Two-electron density-matrix bounds for the ketenyl radical (HCCO), (11e, 10o)

The model geometry is linear, with these bond lengths in Å: C1–C2 1.27; C2–O 1.18; C1–H 1.07. H is the Coulomb Hamiltonian of 11 electrons in the 10 natural orbitals of a ²B₁ CASSCF/STO-3G solution, with 5 inner orbitals (5 a₁) kept full. This finite model is defined by its integrals in double precision, and its lower bounds say nothing about the continuum.

Orbitals (C2v labels; main atomic weights):
1 (a₁): σ(C1–C2, C2–O); C2 2s 41%, O 2p 34%
2 (a₁): σ(C1–C2, C2–O); C2 2p 44%, O 2p 31%
3 (b₂): π(C2–O); O 2p 70%, C2 2p 28%
4 (b₁): π(C1–C2, C2–O); C2 2p 45%, O 2p 43%
5 (b₂): mixed π; C1 2p 62%, C2 2p 22%
6 (b₁): mixed π; C1 2p 57%, O 2p 38%
7 (b₂): π*(C1–C2, C2–O); C2 2p 50%, C1 2p 37%
8 (b₁): π*(C1–C2, C2–O); C2 2p 50%, C1 2p 31%
9 (a₁): σ*(C1–C2, C2–O); C2 2s 53%, C1 2s 16%, O 2p 16%
10 (a₁): σ*(C1–C2, C2–O); C2 2p 47%, C1 2s 25%

The determinant Φ with occupations |2222210000⟩ and unpaired spins up lies at −149.0616 hartree. E is H's lowest doublet eigenvalue, in millihartree (mEh) from there, and −E will be called the correlation energy. How closely does each positivity condition bound E, and what does it forbid?

Energy bounds are rounded outwards (lower ones down, upper ones up). The gaps and percentages that follow come from the printed numbers, and are rounded down where marked ≥.

⟨H⟩ is linear in the one- and two-electron density matrices (the moments), so its minimum under conditions that every state obeys is a lower bound, here certified in interval arithmetic. The minimizing moments are called the optimum. With annihilators a, occupations n = a†a and their total N, ⟨B†B⟩ ≥ 0 for any linear combination B of monomials aa (D), a†a† (Q) or a†a (G). For aaa (T1) or a†aa (T2), the three-electron terms cancel in ⟨B†B + BB†⟩ ≥ 0. With S_z = S = 1/2, the sum rules are ⟨X(N↑ − 6)⟩ = ⟨X(N↓ − 5)⟩ = ⟨XS₊⟩ = 0 for X = 1 or a†a. They fix 15 ↑↑, 30 ↑↓ and 10 ↓↓ electron pairs, and 6, 20 and 10 hole pairs. The 1,968 distinct moments fill blocks of these sizes.
operators | A₁ | A₂ | B₁ | B₂
D, Q, ΔS_z = 0 | 34 | 18 | 24 | 24
D, Q, ΔS_z = ±1 | 12 | 9 | 12 | 12
G, ΔS_z = 0 | 68 | 36 | 48 | 48
G, ΔS_z = ±1 | 34 | 18 | 24 | 24
T1, ΔS_z = ±1/2 | 120 | 108 | 111 | 111
T1, ΔS_z = ±3/2 | 28 | 36 | 28 | 28
T2, ΔS_z = ±1/2 | 400 | 324 | 363 | 363
T2, ΔS_z = ±3/2 | 120 | 108 | 111 | 111

H couples Φ by V = 151 mEh to a function with occupations |2221210100⟩ that lies Δ = 742 above it, so those two alone reach about Δ/2 − √(V² + Δ²/4) = −30. Full CI (6,940 ²B₁ functions) gives a state Ψ with the leading weights |2222210000⟩ 0.870, |2221210100⟩ 0.021, |2222012000⟩ 0.019, |2222101100⟩ 0.011, |2220210200⟩ 0.0077, |2221121000⟩ 0.0067 and occupations 1.981, 1.976, 1.975, 1.920, 1.918, 1.003, 0.104, 0.078, 0.033, 0.013. Another doublet has practically the same energy, so an optimum may resemble a mixture of states more than Ψ. Ψ proves E ≤ −195.78 and is numerically exact, so a lower bound's gap to that is its own slack. Among cheaper upper bounds, CISD (182 functions) gives −174, CISDT (999 functions) gives −186.5 and CISDTQ (2,954 functions) gives −194.98, with excitations counted by orbital occupations.

In the ladder, Pauli caps each spin orbital at one electron. An eigenvalue is the least value of a condition's mean square over B with coefficients of norm 1, and the last column has those below −10⁻⁵ of the next two conditions, at each optimum.
conditions | E ≥ | gap | gap over −E | seconds | eigenvalues
D | −12394 | 12198.22 | 6231% | 2.6 | Q −4.5, G −25
D+Pauli | −9386 | 9190.22 | 4694% | 1.9 | Q −1.0, G −8.4
DQ | −1628 | 1432.22 | 732% | 1.8 | G −2.0, T1 −0.46
DG | −264.1 | 68.32 | 35% | 2.8 | Q −0.060, T1 −0.056
DQG | −243.7 | 47.92 | 24% | 2.9 | T1 −0.024, T2 −0.028
DQG+T1 | −222.3 | 26.52 | 14% | 5.9 | T2 −0.010
DQG+T2 | −199.57 | 3.79 | 1.9% | 43 | T1 −0.0014
DQG+T1+T2 | −199.56 | 3.78 | 1.9% | 46 | –

D alone lets orbital 2 [σ(C1–C2, C2–O)] hold 5.22 electrons, and Pauli closes 25% of the D gap.

The D+Pauli optimum violates Q, for example on orbital 2 [σ(C1–C2, C2–O)]. For B = a†₂↑a†₂↓, B†B = (1−n₂↑)(1−n₂↓) = 1 − n₂↑ − n₂↓ + n₂↑n₂↓ has the mean 0.002 in Ψ, but −0.944 in that optimum. In all, Q closes 84% of the D+Pauli gap. Imposing this inequality alone gives E ≥ −9367, or 0.2% of the gain from Q.

The DQ optimum violates G, for example on orbitals 5 [mixed π] and 7 [π*(C1–C2, C2–O)]. Take B₁ = a†₇↑a₅↑ and B₂ = a†₅↓a₇↓.
rounded mean of | Ψ | DQ
B₁†B₁ = n₅↑(1−n₇↑) = n₅↑ − n₅↑n₇↑ | 0.945 | 0.273
B₂†B₂ = (1−n₅↓)n₇↓ = n₇↓ − n₅↓n₇↓ | 0.039 | 0.000
B₁†B₂ = a†₅↑a₇↑a†₅↓a₇↓ = a†₅↑a†₅↓a₇↓a₇↑ | −0.139 | −0.399
In the last column B₂ has a mean square of about zero, which by Cauchy–Schwarz leaves no room for such a cross term. For B = B₁ + B₂, ⟨B†B⟩ = 0.273 + 0.000 − 2×0.399 = −0.525, against 0.706 in Ψ. In all, G closes 97% of the DQ gap. Imposing this 2×2 block alone gives E ≥ −1626, or 0.1% of the gain from G. All of G on these 2 orbitals gives E ≥ −1625, or 0.2% of that gain.

The DG optimum violates Q, for example on orbitals 4 [π(C1–C2, C2–O)] and 6 [mixed π]. For B = a†₄↓a†₆↓, B†B = (1−n₄↓)(1−n₆↓) = 1 − n₄↓ − n₆↓ + n₄↓n₆↓ has the mean 0.022 in Ψ, but −0.007 in that optimum. In all, Q closes 30% of the DG gap. Imposing this inequality alone gains next to nothing. All of Q on these 2 orbitals gains next to nothing.

The DQG optimum violates T1, for example on orbitals 4 [π(C1–C2, C2–O)], 6 [mixed π] and 8 [π*(C1–C2, C2–O)]. For B = a₈↓a₆↓a₄↓ (braces are anticommutators), {B†, B} = n₄↓n₆↓n₈↓ + (1−n₄↓)(1−n₆↓)(1−n₈↓) = 1 − n₄↓ − n₆↓ − n₈↓ + n₄↓n₆↓ + n₄↓n₈↓ + n₆↓n₈↓ has the mean 0.002 in Ψ, but −0.023 in that optimum. In all, T1 closes 45% of the DQG gap. Imposing this inequality alone gives E ≥ −242.4, or 6.1% of the gain from T1. All of T1 on these 3 orbitals gives E ≥ −241.6, or 9.8% of that gain.

The DQG optimum violates T2, for example on orbitals 5, 6 [mixed π] and 7 [π*(C1–C2, C2–O)]. For B = a†₆↓a₇↑a₅↑, {B†, B} = n₅↑(1−n₆↓)n₇↑ + (1−n₅↑)n₆↓(1−n₇↑) = n₆↓ − n₅↑n₆↓ + n₅↑n₇↑ − n₆↓n₇↑ has the mean 0.011 in Ψ, but −0.011 in that optimum. In all, T2 closes 92% of the DQG gap. Imposing this inequality alone gains next to nothing. All of T2 on these 3 orbitals gains next to nothing.

T2 closes 86% of the DQG+T1 gap. Its eigenvalue −0.010 at that optimum belongs to B = 0.51 a†₆↓a₈↓a₄↓ − 0.28 a†₅↓a₈↓a₃↓ − 0.24 a†₅↓a₇↓a₄↓ − 0.20 a†₅↑a₈↓a₃↑ + 0.20 a†₆↑a₈↓a₄↑ + …

The optima's moments, here and above, are uncertified. In this selection, n with no arrow counts both spins, and S is an orbital's spin.
rounded mean of | Ψ | DQG+T1+T2 | DQG+T1 | DQG | DQ
n₁ | 1.981 | 1.980 | 1.976 | 1.972 | 1.486
n₂ | 1.976 | 1.975 | 1.972 | 1.972 | 1.342
n₃ | 1.975 | 1.896 | 1.891 | 1.890 | 1.424
n₄ | 1.920 | 1.940 | 1.933 | 1.931 | 1.490
n₅ | 1.918 | 1.502 | 1.497 | 1.489 | 1.168
n₆ | 1.003 | 1.455 | 1.453 | 1.446 | 1.118
n₇ | 0.104 | 0.101 | 0.108 | 0.118 | 0.740
n₈ | 0.078 | 0.104 | 0.110 | 0.119 | 0.724
n₉ | 0.033 | 0.035 | 0.044 | 0.044 | 1.013
n₁₀ | 0.013 | 0.013 | 0.015 | 0.019 | 0.494
a†₇↑a†₇↓a₅↓a₅↑ | −0.139 | −0.081 | −0.090 | −0.104 | −0.399
a†₈↑a†₈↓a₄↓a₄↑ | −0.088 | −0.074 | −0.085 | −0.087 | −0.199
a†₇↑a†₇↓a₃↓a₃↑ | −0.043 | −0.057 | −0.068 | −0.069 | −0.131
S₅·S₇ | −0.017 | −0.013 | −0.013 | −0.012 | 0.183
S₆·S₈ | −0.013 | −0.021 | −0.021 | −0.021 | 0.076

So −199.56 ≤ E ≤ −195.78. CISD provably holds at least 174/243.7 ≥ 71.3% of the correlation energy by DQG, and 174/199.56 ≥ 87.1% by DQG+T1+T2.